Zero-point energy of BrPO with the exact kinetic energy

In BrPO, let ρ₁ and ρ₂ be the vectors from the central P to Br and O, in units of 2.275 and 1.464 Å, and θ the angle between them. Put uᵢ = 1/|ρᵢ|, zᵢ = 1 − uᵢ and d = cos θ + 0.351. With the commonest isotopes and the centre of mass removed, in cm⁻¹,

H = −0.04127∇₁² − 0.4917∇₂² − (0.3243∇₁ + 0.5039∇₂)² + V₁ + V₂ + (0.04127u₁² + 0.4917u₂²)(53500d² − 400d³) + W,
V₁ = 218000z₁² − 359000z₁³ + 30000000z₁⁶,
V₂ = 561000z₂² − 523000z₂³ + 8000000z₂⁶,
W = 60000z₁z₂ + 2400z₁u₂d − 13000z₂u₂d.

The potential was fitted to B3LYP/def2-TZVPP gradients near equilibrium, except for the sixth powers, which were added to keep each Vᵢ above most of its quadratic term. The rounded numbers define H. Bound the lowest of its levels E₀ ≤ E₁ ≤ … with zero angular momentum. All claims are about this model, not about experiment.

Bounds, including any figure marked "at least", are rounded outwards (lower ones down, upper ones up), and the coefficients of inequalities in the safe direction. Gaps and percentages come from the printed bounds.

Three steps lead to a solvable operator below H. The term with the sum of gradients is the central P atom's kinetic energy, which is nonnegative and is dropped. By Sturm's theorem V₁ ≥ 179000z₁² and V₂ ≥ 461000z₂². And completing squares, 60000z₁z₂ ≥ −44000z₁² − 20500z₂², 2400z₁u₂d ≥ −644z₁² − 4550·0.4917u₂²d² and −13000z₂u₂d ≥ −18900z₂² − 4550·0.4917u₂²d²; the bend on the other bond is lowered by the same 9100d², to match.

At zero angular momentum ψ depends only on the lengths ρᵢ and on c = cos θ, and on ρ₁ρ₂ψ each −∇ᵢ² acts as −∂²/∂ρᵢ² + uᵢ²L², with L² = −∂_c(1 − c²)∂_c. What is left therefore separates, since both bonds see the same angular operator L² + 44400d² − 400d³. Its lowest levels λ are at least 196.44 and 589.63, as found in Legendre polynomials with the potential among high degrees replaced by its minimum.

Each bond is then a Kratzer problem k(−∂²/∂ρ² + λu²) + Dz², with levels D(1 − g/n²) for g = D/k and n = v + ½ + √(g + λ + ¼), v = 0, 1, …. For P–Br, k = 0.04127 and D = 179000 − 44000 − 644 = 134356, so g ≈ 3255540 and the lowest has n − √g ≈ 0.554505 and an energy of at least 82.54. For P–O, k = 0.4917 and D = 461000 − 20500 − 18900 = 421600, so g ≈ 857433 and the lowest has n − √g ≈ 0.606201 and an energy of at least 551.46. Adding the two bonds' energies at the same λ, for quanta (v₁, v₂, angular), gives E₀ ≥ 634 from (0, 0, 0), E₁ ≥ 782.67 from (1, 0, 0), E₂ ≥ 843.06 from (0, 0, 1) and E₃ ≥ 931.09 from (2, 0, 0) (200 ms).

That bound on E₀ is 331 under the best upper bound below, or 34% of E₀. In the best trial state below (uncertified), the central atom's kinetic energy accounts for 191 of it, the lowered stretching curves for 72 and the cross terms for 50; the other 18 is gained by relaxing the state.

Temple's inequality needs a bound on E₁ above E₀ ≈ 965.2, and 782.67 is below it. Call the separable operator H₀. The levels of H₀ + t(H − H₀) rise with t, so a lower bound at one t holds at all larger t, and for H. If at some t a level's Ritz value is under the known bound on the next, Lehmann's method bounds that level and all lower ones from below. Starting from the separable state (2, 0, 1), with 520 functions (32 s):

t | known | Ritz value of the level beneath, at this t | new bounds
0.04 | E₇ ≥ 1140.09 | 1120.7 | E₆ ≥ 1120.7
0.1 | E₆ ≥ 1120.7 | 1112.3 | E₅ ≥ 1112.2
0.16 | E₅ ≥ 1112.2 | 1101.3 | E₄ ≥ 1101.2
0.22 | E₄ ≥ 1101.2 | 1088.4 | E₃ ≥ 1088.4
0.46 | E₃ ≥ 1088.4 | 1079.7 | E₂ ≥ 1079.6
0.62 | E₂ ≥ 1079.6 | 1066.6 | E₁ ≥ 1066.6

Now take ρ₁^1221.3 exp(−1220ρ₁) ρ₂^867.9 exp(−867ρ₂) (1 − cos θ)^107(1 + cos θ)^51 times a polynomial in ρ₁, ρ₂ and cos θ. All integrals are rational multiples of its norm (4.2 s). The Ritz energy ε is an upper bound, and with E₁ ≥ 1066.6 and the variance σ², Temple's lower bound is ε − σ²/(1066.6 − ε), provided that the denominator is positive.

degree | functions | ε | σ² | Temple's bound | gap/E₀
0 | 1 | 981.7 | 17780 | 772.2 | 22%
2 | 10 | 967 | 1687 | 949 | 1.9%
4 | 35 | 965.3 | 121.5 | 964.0 | 0.13%
6 | 84 | 965.231 | 7.151 | 965.159 | 0.0075%
8 | 165 | 965.2280 | 0.3735 | 965.2242 | 0.00039%
10 | 286 | 965.22783 | 0.01904 | 965.22763 | 2.1×10⁻⁵%

So 965.22763 ≤ E₀ ≤ 965.22783 for BrPO. The harmonic frequencies of this H are 1288.02, 404.18 and 243.60, and half their sum, 967.9, is too high by at least 2.6. The best state has ⟨z₁⟩ = 0.00157, ⟨z₂⟩ = 0.00210 and ⟨d⟩ = −0.00027, uncertified.

Gaps and ratios use the printed bounds unless stated. Intermediate decimals and uncertified values are each rounded from full precision. The final lower bound is the row of degree 10.